Choosing moments to bound the energy of a seven-site cluster with 13 bonds in the attractive Hubbard model

The seven sites have one orbital each, and the 13 bonds are 1–2–3–4, 1–4, 1–6, 1–7, 2–4, 2–5, 2–6, 2–7, 3–5, 3–6 and 3–7. The Hamiltonian is H = −t Σ hᵢⱼ + U Σ nᵢ↑nᵢ↓, where hᵢⱼ = Σσ (c†ᵢσ cⱼσ + h.c.) hops along a bond. Here t = 1 and U = −4, so energies are in units of t.

E₀ is the lowest energy of this finite lattice model with seven electrons. Which of 11 families of constraints raise a lower bound on it most?

Bounds are rounded outwards (lower ones down, upper ones up). Unless stated otherwise, gaps and percentages come from the printed numbers.

The one-electron levels are −3.996, −0.692, 0 (twice), 0.552, 1.479 and 2.657, so seven free electrons leave an open shell, with three in the two orbitals at 0, at a total of −9.38. With the interaction, the best determinant found gives E₀ ≤ −17.741, and a Lanczos vector of spin 1/2 over 1225 determinants gives E₀ ≤ −18.209. Their difference, 0.468, serves as the correlation energy.

A ground state chosen with total Sᶻ = ½ makes the matrix ⟨A†B⟩ positive semidefinite for A, B in any list of operators, and has ⟨A†(Σnᵢ − 7)⟩ = ⟨A†(Sᶻ − ½)⟩ = 0, so the least ⟨H⟩ under these conditions is a lower bound. The first list has 1, cᵢσ, nᵢ, nᵢ↑nᵢ↓, cᵢ↑cᵢ↓, the spins Sᵢ and their adjoints. Averaging over the six permutations of the sites that preserve H leaves 155 unknown moments, and the bound is −21.377, which up to rounding is the free value plus U for three pairs. No state has the optimal moments found. They make site 3 empty, single and double with probabilities p₀ = 0.647, p₁ = 0.000 and p₂ = 0.353, for which Cauchy–Schwarz limits √(⟨h₂₃⟩² + ⟨h₃₄⟩² + ⟨h₃₅⟩² + ⟨h₃₆⟩² + ⟨h₃₇⟩²) to √(8p₁)(√p₀ + √p₂) = 0.00, yet they have √(1.012² + 0.348² + 1.488² + 0.348² + 0.348²) = 1.90.

At site 4 the equations of motion are
  [c₄↑, H] = −c₁↑ − c₂↑ − c₃↑ − 4n₄↓c₄↑,
  [n₄↓c₄↑, H] = −4n₄↓c₄↑ − (n₄↓c₁↑ − S⁻₄c₁↓ + c†₁↓c₄↑c₄↓) − (n₄↓c₂↑ − S⁻₄c₂↓ + c†₂↓c₄↑c₄↓) − (n₄↓c₃↑ − S⁻₄c₃↓ + c†₃↓c₄↑c₄↓).
They suggest some of these 11 candidates, each taken together with adjoints, spin-rotated images and i ↔ j:
- Hubbard operators: nᵢ↓cᵢ↑ on the 7 sites
- spin-flip hops: c†ᵢ↑cⱼ↓ on the 13 bonds
- triplet pairs: cᵢ↑cⱼ↑ on the 13 bonds
- spin-dressed electrons: Sᶻᵢcⱼ↑ + S⁻ᵢcⱼ↓ on the 13 bonds
- charge-dressed electrons: nᵢcⱼ↑ on the 13 bonds
- pair-dressed holes: c†ⱼ↓cᵢ↑cᵢ↓ on the 13 bonds
- spin-3/2 operators: S⁺ᵢcⱼ↓ on the 13 bonds
- electron triples: cᵢ↑cᵢ↓cⱼ↑ on the 13 bonds
- distant charge dressings: nᵢcₖ↑ on the 8 pairs i, k two bonds apart
- two-site density matrices: ρ ⪰ 0 on the 13 bonds
- three-site density matrices: ρ ⪰ 0 on the 27 connected triples

Each round tries every candidate left. The table gives the share of the remaining gap that it closes, and the best is kept. A row ends when its family is kept. We stop after six rounds. Figures for sets whose bounds aren't printed use unrounded values.

candidate | round 1 | round 2 | round 3 | round 4 | round 5 | round 6
Hubbard operators | 66%
spin-flip hops | 36% | 2% | 4% | 3% | 3% | 2%
triplet pairs | 0% | 0% | 0.2% | 1% | <0.1% | 0%
spin-dressed electrons | 36% | 11% | 14% | 13% | 15%
charge-dressed electrons | 13% | 27% | 18% | 31%
pair-dressed holes | 0% | 23% | 25%
spin-3/2 operators | 1% | 4% | 10% | 11% | 11% | 12%
electron triples | 0% | 0% | 4% | 4% | 1% | 0.2%
distant charge dressings | 0% | 22% | 9% | 12% | 14% | 15%
two-site density matrices | 33% | 7% | 0% | 0% | 0% | 0%
three-site density matrices | 56% | 41%

round | added | moments | largest block | seconds for the kept set | E₀ ≥ | gap/correlation energy
1 | Hubbard operators | 219 | 17 | 0.09 | −19.281 | 229%
2 | three-site density matrices | 1827 | 17 | 5.4 | −18.840 | 135%
3 | pair-dressed holes | 1923 | 32 | 5.9 | −18.680 | 101%
4 | charge-dressed electrons | 2143 | 51 | 9.0 | −18.533 | 69%
5 | spin-dressed electrons | 2531 | 71 | 10 | −18.483 | 59%
6 | distant charge dressings | 2800 | 77 | 23 | −18.442 | 50%

The pair-dressed holes work together with the Hubbard operators: they raise the bound by under 0.001 in round 1, but by 0.243 in round 2. Once the Hubbard operators are in, the gain from three-site density matrices falls from 1.765 to 0.441. Leaving one family out of the final set multiplies its gap by 2.0 (Hubbard operators), 1.34 (three-site density matrices), 1.71 (pair-dressed holes), 1.52 (charge-dressed electrons), 1.19 (spin-dressed electrons) and 1.18 (distant charge dressings).

Here are some uncertified moments of the optima found, beside the symmetry-averaged trial state's. Spin correlations are left out where the energy needn't fix them yet.

moment | round 1 | round 2 | round 6 | trial state
⟨n₁⟩ | 1.009 | 0.919 | 0.923 | 0.722
⟨n₂⟩ | 0.543 | 0.511 | 0.488 | 0.489
⟨n₃⟩ | 0.893 | 0.761 | 0.738 | 0.516
⟨n₄⟩ | 1.091 | 1.207 | 1.202 | 1.296
⟨n₅⟩ | 1.284 | 1.188 | 1.244 | 1.383
⟨n₁↑n₁↓⟩ | 0.344 | 0.308 | 0.305 | 0.212
⟨n₂↑n₂↓⟩ | 0.131 | 0.110 | 0.098 | 0.094
⟨n₃↑n₃↓⟩ | 0.306 | 0.222 | 0.208 | 0.137
⟨n₄↑n₄↓⟩ | 0.475 | 0.503 | 0.489 | 0.494
⟨n₅↑n₅↓⟩ | 0.529 | 0.491 | 0.507 | 0.596
⟨h₁₂⟩ | 0.692 | 0.647 | 0.644 | 0.665
⟨h₁₄⟩ | 0.698 | 0.672 | 0.662 | 0.684
⟨h₂₃⟩ | 0.691 | 0.774 | 0.766 | 0.760
⟨h₂₄⟩ | 0.551 | 0.581 | 0.557 | 0.580
⟨h₂₅⟩ | 0.745 | 0.638 | 0.663 | 0.619
⟨S₁·S₂⟩ | – | −0.017 | −0.028 | −0.032
⟨S₁·S₄⟩ | – | −0.023 | −0.022 | −0.024
⟨S₂·S₃⟩ | – | −0.031 | −0.038 | −0.043
⟨S₂·S₄⟩ | – | −0.021 | −0.021 | −0.021

The mean occupations per one-electron orbital, each rounded on its own, are:

level | round 1 | round 2 | round 6 | trial state
−3.996 | 1.970 | 1.956 | 1.928 | 1.921
−0.692 | 1.768 | 1.643 | 1.669 | 1.671
0.000 | 1.158 | 1.340 | 1.320 | 1.422
0.552 | 0.772 | 0.529 | 0.552 | 0.331
1.479 | 0.114 | 0.107 | 0.094 | 0.081
2.657 | 0.059 | 0.084 | 0.118 | 0.152

With the multipliers checked in interval arithmetic, the families kept give −18.442 ≤ E₀ ≤ −18.209. For other values of U, here is the bracket with the first list and Hubbard operators, and the share of it that one more family closes. Families that would need 1800 moments or more in the original model are left out.

U | −8 | −2 | 1 | 2 | 4 | 8 | 16
E₀ ≤ | −28.958 | −13.432 | −7.709 | −6.336 | −4.559 | −2.944 | −1.655
E₀ ≥ | −30.510 | −13.935 | −7.948 | −7.091 | −5.841 | −4.280 | −2.673
spin-flip hops | 2% | 1% | 0% | 0% | 0% | 0% | 0%
triplet pairs | 0% | 0% | 0% | 0% | 0% | 0% | 0%
spin-dressed electrons | 9% | 14% | 63% | 56% | 62% | 78% | 85%
charge-dressed electrons | 30% | 29% | 29% | 15% | 12% | 14% | 12%
pair-dressed holes | 24% | 24% | 17% | 9% | 6% | 5% | 4%
spin-3/2 operators | 8% | 4% | 3% | 1% | 0.2% | 0.3% | 1%
electron triples | 0% | 0% | 0% | 0% | 0% | 1% | 5%
distant charge dressings | 21% | 25% | 12% | 8% | 5% | 3% | 1%
two-site density matrices | 10% | 6% | 8% | 4% | 6% | 13% | 18%